Barta bounds for the 3dδ level of LiH³⁺ at R = 2.5

An electron in ℝ³ has H = −½Δ − 3/r_A − 1/r_B in atomic units, with A and B fixed 2.5 apart. With ξ = (r_A+r_B)/2.5 and η = (r_B−r_A)/2.5, 3dδ is ρ²e^(2iφ)f(ξ)g(η), in cylindrical ρ and φ, where f has no node and g has no node. We enclose its energy E without any integral.

Bounds are rounded outwards (lower ones down, upper ones up). Gaps come from the printed bounds.

The atomic ψ = ρ²e^(2iφ)exp(−r_A) has Hψ/ψ = −1/2 − 1/r_B, which has no floor. With both cusps, ρ²e^(2iφ)exp(−r_A − (1/3)r_B) has Hψ/ψ = −5/9 − (1/3)cos θ, where AB subtends θ at the electron, so −8/9 ≤ E ≤ −2/9.

For E = −(8/25)p², 2r_Ar_B(H−E) acts on fg as the sum of
X = −(ξ²−1)∂² − 6ξ∂ + p²(ξ²−1) − 10ξ and Y = −(1−η²)∂² + 6η∂ + p²(1−η²) − 5η.
X's lowest eigenvalue α and Y's lowest β grow with p and cancel at 3dδ, so α + β ≥ 0 at some p proves E ≥ −(8/25)p². By Barta's inequality they lie within the ranges of Xf/f and Yg/g for positive trial functions.

From below, take p = 1.57, t = (ξ−1)/(ξ+1) in [0,1), and f = (ξ+1)^(0.19) e^(−1.57ξ)h(t). Then Xf/f has the term (3.14×3.19 − 10)ξ ≥ 0.0166, and the rest is −1.1666 − 0.4161t − [t(1−t)²h″ + (3 − 7.9t − 1.38t²)h′]/h. Put h = exp(∫v dt) with v = 0.05. That makes the rest
−1.3166 − 0.0236t + 0.074t² − 0.0025t³,
whose turning and end values are −1.3166 at t = 0, −1.3185 at 0.16 and −1.2687 at 1. Adding the ξ term's 0.0166, α ≥ −1.302.
Put g = exp(∫v dη) with v = 0.87 + 0.26η. Then Yg/g = 2.4649 − 5η − 2.4649η² − (1−η²)(1.0169 + 0.4524η + 0.0676η²) + 6η(0.87 + 0.26η)
= 1.448 − 0.2324η + 0.0444η² + 0.4524η³ + 0.0676η⁴,
whose turning and end values are 1.3400 at η = −1, 1.5234 at −0.47, 1.3923 at 0.37 and 1.7800 at 1. So β ≥ 1.340, α + β ≥ 0.038, and E ≥ −(8/25)(1.57)² ≥ −0.789. Here and below, coefficients are shown rounded, but each step and value uses the exact ones.

From above, take p = 1.555, and f = (ξ+1)^(0.21) e^(−1.555ξ)h(t). Then Xf/f has the term (3.11×3.21 − 10)ξ ≤ −0.0169, and the rest is −1.2831 − 0.4641t − [t(1−t)²h″ + (3 − 7.8t − 1.42t²)h′]/h. Put h = exp(∫v dt) with v = 0.05. That makes the rest
−1.4331 − 0.0766t + 0.076t² − 0.0025t³,
whose turning and end values are −1.4331 at t = 0, −1.4527 at 0.52 and −1.4362 at 1. Adding the ξ term's −0.0169, α ≤ −1.450.
Put g = exp(∫v dη) with v = 0.9 + 0.17η. Then Yg/g = 2.4180 − 5η − 2.4180η² − (1−η²)(0.98 + 0.306η + 0.0289η²) + 6η(0.9 + 0.17η)
= 1.4380 + 0.094η − 0.4469η² + 0.306η³ + 0.0289η⁴,
whose turning and end values are 0.6200 at η = −1, 1.4434 at 0.12, 1.3953 at 0.77 and 1.4200 at 1. So β ≤ 1.444, α + β ≤ −0.006, and E ≤ −(8/25)(1.555)² ≤ −0.7737.

At p = 1.57, α's floor −1.302 becomes −1.57 without the coefficient 0.05. At p = 1.57, β's floor 1.340 becomes −3.44 without the coefficient 0.87 and −0.22 without the coefficient 0.26. Without (ξ+1)^(0.19), Xf/f would fall like −0.58ξ and give no bound.

Tuning p and the polynomials in the two exponents, of the listed degrees in t and η, gives these bounds on E. It starts from a fit to the finite-difference results below. The slack is how far the floors lie under α and β at the true p.
degrees | lower | upper | gap/(−E) | slack under α, β | time
0, 0 | −1.50 | −0.52 | 126% | 0.3, 6 | 3 ms
0, 1 | −0.890 | −0.755 | 17% | 0.3, 1 | 20 ms
1, 2 | −0.7822 | −0.7756 | 0.85% | 0.001, 0.06 | 50 ms
1, 3 | −0.7790 | −0.7776 | 0.18% | 0.001, 0.004 | 50 ms
2, 4 | −0.778658 | −0.778624 | 0.0044% | 6×10⁻⁵, 0.0001 | 60 ms
3, 6 | −0.77864612 | −0.77864552 | 7.7×10⁻⁵% | <10⁻⁶, 4×10⁻⁶ | 70 ms

Finite differences, uncertified, give E ≈ −0.778646 and α = −β ≈ −1.419. At degree 2, the best Yg/g touches its floor at −1.00 (weight 0.09) and 0.38 (weight 0.91), the weights being the Lagrange multipliers of the search for the highest floor. As a distribution these have ⟨η⟩ = 0.26 and ⟨η²⟩ = 0.22, against the true 0.25 and 0.19.